Six quantum particles joined as a network of 9 bonds: bounds from springs

Six distinguishable particles of mass 1, except that number 6 has mass 4, move in the one-dimensional continuum at zero total momentum. They are bonded along 12, 14, 16, 23, 25, 34, 36, 45, 56, and H = Σpᵢ²/2mᵢ + Σ_bonds v(r), with ħ = 1. Bound the ground-state energy E for v = √r and v = r⁴.

Bounds are rounded outwards (lower ones down, upper ones up), and the constants in their formulas in the safe direction. Percentages come from the printed numbers.

If the kinetic energy is at least Σap², with each p conjugate to its bond, then E is at least the sum of the lowest levels e(a) of ap² + v. The naive split divides each particle's 1/2m equally among its bonds. Any springs kr²/2 on the bonds give a split that wastes nothing: if their ground state has ⟨r²⟩ = (1/2)D on a bond, then a = kD²/2 and p = Σₗ⟨rₗ·r⟩pₗ/⟨r²⟩ (optimized Hall–Post). In the tables D, a and e are rounded down in turn, and sums count each bond of a row. For k = 1 the normal modes' z = ω² solve (z − 3)³(4z² − 27z + 27) = 0, and are 1.22, 3, 3, 3, 5.53, so Σω = ΣD ≈ 8.652.
bonds | naive a | D | a
12, 14, 23, 25, 34, 45 | 1/6 + 1/6 = 1/3 | 1.03996 | 0.54075
16, 36, 56 | 1/6 + 1/24 = 5/24 | 0.80423 | 0.32339

For v = √r, scaling gives e(a) ≥ 1.05961 a^(1/5). The best springs obey k ∝ 1/D^(3/4), solved by iteration (0.05 s) and rounded.
bond | naive e | e at k = 1 | tuned k | D | a | e
12 (×6) | 0.8505 | 0.93701 | 0.79 | 1.1509 | 0.5232 | 0.93084
16 (×3) | 0.7742 | 0.84545 | 1 | 0.8362 | 0.3496 | 0.85873
Summing over bonds gives E ≥ 7.4256 (naive), 8.15841 (k = 1) and 8.16123 (tuned k). Parabolas α + 0.935 kr²/2 that touch v lie above it, so envelope theory gives Σα + (1/2)Σω ≤ 5.7775 + 3.9821 × √0.935, and E ≤ 9.6281. A Gaussian with variances sD has ⟨H⟩ ≤ 0.99553/s + 7.4683 s^(1/4), so E ≤ 8.2321 at s = 0.605. Write it as exp(−ρ²/4s). Any function of this hyperradius ρ sees at most −0.79643∇² + 5.1906 √ρ in 5 dimensions, the operator that reproduces those terms, so E ≤ 8.2078. A sum of 50 Gaussians reaches 8.1909 (14 s).
Thus 8.16123 ≤ E ≤ 8.1909. Relative to the best upper bound, the three splits fall short by 9.3%, 0.40% and 0.36%, and the envelope misses by 18%. Tuning the springs closes 9% of the gap left at k = 1.

For v = r⁴, scaling gives e(a) ≥ 1.06036 a^(2/3). The best springs obey k ∝ D, solved by iteration (0.05 s) and rounded.
bond | naive e | e at k = 1 | tuned k | D | a | e
12 (×6) | 0.5097 | 0.7038 | 1 | 1.05282 | 0.55421 | 0.7154
16 (×3) | 0.3726 | 0.4995 | 0.82 | 0.85829 | 0.30203 | 0.4773
Summing over bonds gives E ≥ 4.1760 (naive), 5.7213 (k = 1) and 5.7243 (tuned k). Parabolas α + 1.64 kr²/2 that touch v lie below it, so envelope theory gives Σα + (1/2)Σω ≥ −1.3477 + 4.2141 × √1.64, and E ≥ 4.0489. A Gaussian with variances sD has ⟨H⟩ ≤ 1.0536/s + 26.582 s², so E ≤ 5.8401 at s = 0.271. Functions of its hyperradius see at most −0.84288∇² + 0.75949 ρ⁴ in 5 dimensions, so E ≤ 5.7871. A sum of 50 Gaussians reaches 5.7630 (2.0 s).
Thus 5.7243 ≤ E ≤ 5.7630. Relative to the best upper bound, the three splits fall short by 28%, 0.72% and 0.67%, and the envelope misses by 30%. Tuning the springs closes 7% of the gap left at k = 1.